The Neumann gap of a polyomino of 18 squares

· · · A · ·
B C D E F ·
G H I J K L
M N O P · Q
· · R · · ·

With ∂ψ/∂n = 0 on the boundary of these 18 unit squares, the continuum −∇² has λ₁ = 0. Bound λ₂. Where is its eigenfunction steepest?

Bounds are rounded outwards (lower ones down, upper ones up). Widths come from the printed bounds.

Let m be the mean of ψ on a square. Over adjacent pairs, Σ(m − m′)² ≤ ∫|∇ψ|², and the variance within the squares is at most ∫|∇ψ|²/π². Adding the variances between and within them gives 1/λ₂ ≤ 1/a + 1/π², where a is the gap of the squares' graph Laplacian.

Dropping BG, CH, EJ, FK, MN, NO and OP leaves a tree. Join every pair of squares by its path. By Cauchy–Schwarz, 18/a is at most the largest total length of the paths through one link.

link | smaller side | sizes | each side's summed distances to it | total length
DI | ABCDEF | 6, 12 | 8, 23 | 6×12 + 12×8 + 6×23 = 306
IJ | JKLPQ | 5, 13 | 7, 25 | 5×13 + 13×7 + 5×25 = 281
HI | GHMN | 4, 14 | 4, 29 | 4×14 + 14×4 + 4×29 = 228
JK | KLQ | 3, 15 | 3, 39 | 3×15 + 15×3 + 3×39 = 207
DE | AEF | 3, 15 | 2, 38 | 3×15 + 15×2 + 3×38 = 189
KL | LQ | 2, 16 | 1, 54 | 2×16 + 16×1 + 2×54 = 156
GH | GM | 2, 16 | 1, 44 | 2×16 + 16×1 + 2×44 = 136
CD | BC | 2, 16 | 1, 40 | 2×16 + 16×1 + 2×40 = 128
IO | OR | 2, 16 | 1, 34 | 2×16 + 16×1 + 2×34 = 116
LQ | Q | 1, 17 | 0, 70 | 17 + 70 = 87
GM | M | 1, 17 | 0, 60 | 17 + 60 = 77
BC | B | 1, 17 | 0, 56 | 17 + 56 = 73
AE | A | 1, 17 | 0, 54 | 17 + 54 = 71
EF | F | 1, 17 | 0, 54 | 17 + 54 = 71
OR | R | 1, 17 | 0, 50 | 17 + 50 = 67
HN | N | 1, 17 | 0, 46 | 17 + 46 = 63
JP | P | 1, 17 | 0, 44 | 17 + 44 = 61

So a ≥ 1/17 and λ₂ ≥ 0.0584. The full Laplacian has the diagonal (1, 2, 3, 3, 4, 2, 3, 4, 4, 4, 3, 2, 2, 3, 4, 2, 1, 1). With 0.209 taken off it, the pivots are 0.791, 1.79, 2.23, 2.34, 2.10, 1.31, 2.06, 2.40, 2.50, 2.37, 1.08, 0.864, 0.883, −0.816, 9.73, 2.23, 0.049, 0.020. Only N's is negative, so a > 0.209 and λ₂ ≥ 0.204. From above, try a bilinear ψ with these corner values:

  ·   ·   ·   6   5   ·   ·
−11 −10  −5   3   7  10   ·
−11 −10  −5   1   8  13  19
−12 −10  −6  −1   5  17  20
−12 −10  −6  −3   0  22  21
  ·   ·  −5  −6   ·   ·   ·

Summed from A to R, ∫|∇ψ|² = (40 + 6 + 150 + 304 + 192 + 124 + 16 + 124 + 196 + 292 + 484 + 168 + 24 + 96 + 106 + 204 + 76 + 28)/6 = 1315/3, ∫ψ² = (1006 + 3972 + 2100 + 232 + 906 + 3310 + 4168 + 2224 + 370 + 526 + 4390 + 10794 + 4368 + 2352 + 628 + 102 + 14434 + 910)/36 = 14198/9 and ∫ψ = 9/4. Without its mean, ψ gives λ₂ ≤ 0.278. On triangles of diameter h, Crouzeix–Raviart elements with Liu's correction, and conforming linear ones, give these lower and upper bounds:

h | edges | lower | upper | width/upper | time
1 | 120 | 0.226 | 0.281 | 20% | 7 ms
1/2 | 456 | 0.241 | 0.263 | 8.4% | 10 ms
1/4 | 1776 | 0.2473 | 0.2556 | 3.2% | 30 ms
1/8 | 7008 | 0.2497 | 0.2530 | 1.3% | 0.2 s (also bounding λ₃ to λ₆)

As the last mesh also gives λ₃ ≥ 0.611, the level is simple. An accurate trial state spends these percentages of its kinetic energy in each square, uncertified:

 ·  ·  ·  1  ·  ·
 1  4  9  8  5  ·
 1  3  7 13 22  9
<1  3  4  6  ·  3
 ·  ·  1  ·  ·  ·

D, J and K take 44% of it, on 17% of the area.